Effective mass along ∇x from the ground state's density, in a simple cubic lattice with space group P4̄3m

In the infinite continuum, H = −∇² + (∇²√ρ)/√ρ has ground state √ρ, where

ρ = 1 + 0.06 C₁ + 0.6 C₂ + 0.3 C₃
C₁ = cos(x + y) + cos(x − y) + cyclic
C₂ = cos x cos y cos z
C₃ = sin x sin y sin z

For small k along ∇x the lowest band is φ|k|². Bound φ = m/m*, which is also a mean-field condensate's superfluid fraction at this density. “+ cyclic” adds the two images, under x → y → z → x, of all the terms before it in its sum.

Bounds are rounded outwards (lower ones down, upper ones up). Percentages come from the printed numbers.

For periodic u, the state √ρ exp(iκ(x + u)) has energy κ²J, where J = ⟨ρ|∇(x + u)|²⟩ is a mean over the cell. The best u is exact to order κ², so φ = min J. Subdividing the cell proves 0.27 ≤ ρ ≤ 1.97, so φ ≥ 0.27. By Cauchy–Schwarz, any conserved current also gives a lower bound. A uniform one gives φ ≥ 1/⟨1/ρ⟩ ≥ 0.92, and straight streamlines (Leggett) the mean of each line's harmonic mean, φ ≥ 0.93. At fixed x, ρ averages to 1, so no u(x) improves on φ ≤ 1.

Any u has a residual r = ∇·ρ∇(x + u), and correcting it would lower J by exactly ⟨r (−∇·ρ∇)⁻¹ r⟩. Replacing ρ there by its extremes puts the minimum between J − R/0.27 and J − R/1.97, where R = ⟨r (−∇²)⁻¹ r⟩. These 18 waves are needed, with −∇²f = tf:

wave | t | mean square
f₁ = sin x cos y + sin x cos z | 2 | 1/2
f₂ = cos x sin y sin z | 3 | 1/8
f₃ = sin x cos y cos z | 3 | 1/8
f₄ = sin x | 1 | 1/2
f₅ = sin 2x | 4 | 1/2
f₆ = sin 2x cos y + sin 2x cos z | 5 | 1/2
f₇ = sin x cos 2y + sin x cos 2z | 5 | 1/2
f₈ = sin 2y sin z + sin y sin 2z | 5 | 1/2
f₉ = sin 2x cos y cos z | 6 | 1/8
f₁₀ = sin x cos 2y cos z + sin x cos y cos 2z | 6 | 1/4
f₁₁ = sin 2x cos 2y + sin 2x cos 2z | 8 | 1/2
f₁₂ = sin 2y sin 2z | 8 | 1/4
f₁₃ = cos 2x sin 2y sin z + cos 2x sin y sin 2z | 9 | 1/4
f₁₄ = sin 2x cos 2y cos z + sin 2x cos y cos 2z | 9 | 1/4
f₁₅ = cos x sin 2y sin 2z | 9 | 1/8
f₁₆ = sin x cos 2y cos 2z | 9 | 1/8
f₁₇ = cos 2x sin 2y sin 2z | 12 | 1/8
f₁₈ = sin 2x cos 2y cos 2z | 12 | 1/8

∇x·∇C₁ = −2 f₁, ∇x·∇C₂ = −f₃ and ∇x·∇C₃ = f₂. So u = 0 has r = −0.12 f₁ + 0.3 f₂ − 0.6 f₃ and R = 0.12²×(1/2)/2 + 0.3²×(1/8)/3 + 0.6²×(1/8)/3 ≈ 0.02235, giving 0.917 ≤ φ ≤ 0.989, which gains nothing from below. Next vary u in f₁, f₂ and f₃.

−∇·(C₁∇f₁) = f₁ + 2 f₅ + 6 f₉ + 3 f₁₀ + 2 f₁₁
−∇·(C₂∇f₁) = (1/2) f₆ + f₁₄
−∇·(C₃∇f₁) = (1/2) f₈ − f₁₃
−∇·(C₁∇f₂) = (3/2) f₈ + (5/2) f₁₃ + (5/2) f₁₅
−∇·(C₂∇f₂) = (1/2) f₁₂ + (3/4) f₁₇
−∇·(C₃∇f₂) = (1/4) f₅ − (1/2) f₁₁ + (3/4) f₁₈
−∇·(C₁∇f₃) = (1/2) f₄ + (3/2) f₆ + (3/2) f₇ + (5/2) f₁₄ + (5/2) f₁₆
−∇·(C₂∇f₃) = (1/4) f₅ + (1/2) f₁₁ + (3/4) f₁₈
−∇·(C₃∇f₃) = (1/2) f₁₂ − (3/4) f₁₇

With coefficients c₁, c₂ and c₃, J = 1 + 0.12 c₁ − 0.075 c₂ + 0.15 c₃ + 1.03 c₁² + 0.375 c₂² + 0.375 c₃². Near its minimum, u = −0.06 f₁ + 0.1 f₂ − 0.2 f₃ has J ≈ 0.97776 and
r = 0.0036 f₁ + 0.006 f₄ + 0.0297 f₅ + 0.036 f₆ + 0.018 f₇ + 0.0216 f₉ + 0.0108 f₁₀ + 0.0822 f₁₁ − 0.033 f₁₃ + 0.066 f₁₄ − 0.015 f₁₅ + 0.03 f₁₆ − 0.09 f₁₇ + 0.0675 f₁₈.
Then R ≈ 0.00103 (its largest parts being 41% from f₁₁, 13% from f₆ and 12% from f₁₄), so 0.9739 ≤ φ ≤ 0.9773. The best u has the symmetry of ∇x·∇ρ, and all such waves up to a cutoff give:

symmetrized waves in u | J ≤ | φ ≥ | φ ≤ | width/(1 − φ) | time
5 with t ≤ 3 | 0.9778 | 0.9740 | 0.9773 | 14% | 0.7 ms
13 with t ≤ 6 | 0.9775 | 0.9747 | 0.9772 | 11% | 0.7 ms
29 with t ≤ 12 | 0.97669 | 0.97650 | 0.97667 | 0.73% | 0.8 ms
65 with t ≤ 21 | 0.976640 | 0.976609 | 0.976636 | 0.12% | 1 ms
148 with t ≤ 38 | 0.9766295 | 0.9766280 | 0.9766293 | 0.0056% | 2 ms
326 with t ≤ 67 | 0.97662896 | 0.97662890 | 0.97662896 | 0.00026% | 5 ms

So 1.02393031 ≤ m*/m ≤ 1.02393038. Second order in ρ − 1 gives 1 − 0.02235, which is provably too high, by about 4.4% of 1 − φ.

Changing the modulation gives:

ρ | second order | certified φ
1 + 0.03 C₁ + 0.3 C₂ + 0.15 C₃ | 0.9944 | [0.9943, 0.9944]
1 + 0.6 C₂ + 0.3 C₃ | 0.9813 | [0.9806, 0.9807]
1 + 0.06 C₁ + 0.3 C₃ | 0.9927 | [0.9926, 0.9927]
1 + 0.06 C₁ + 0.6 C₂ | 0.9814 | [0.9805, 0.9806]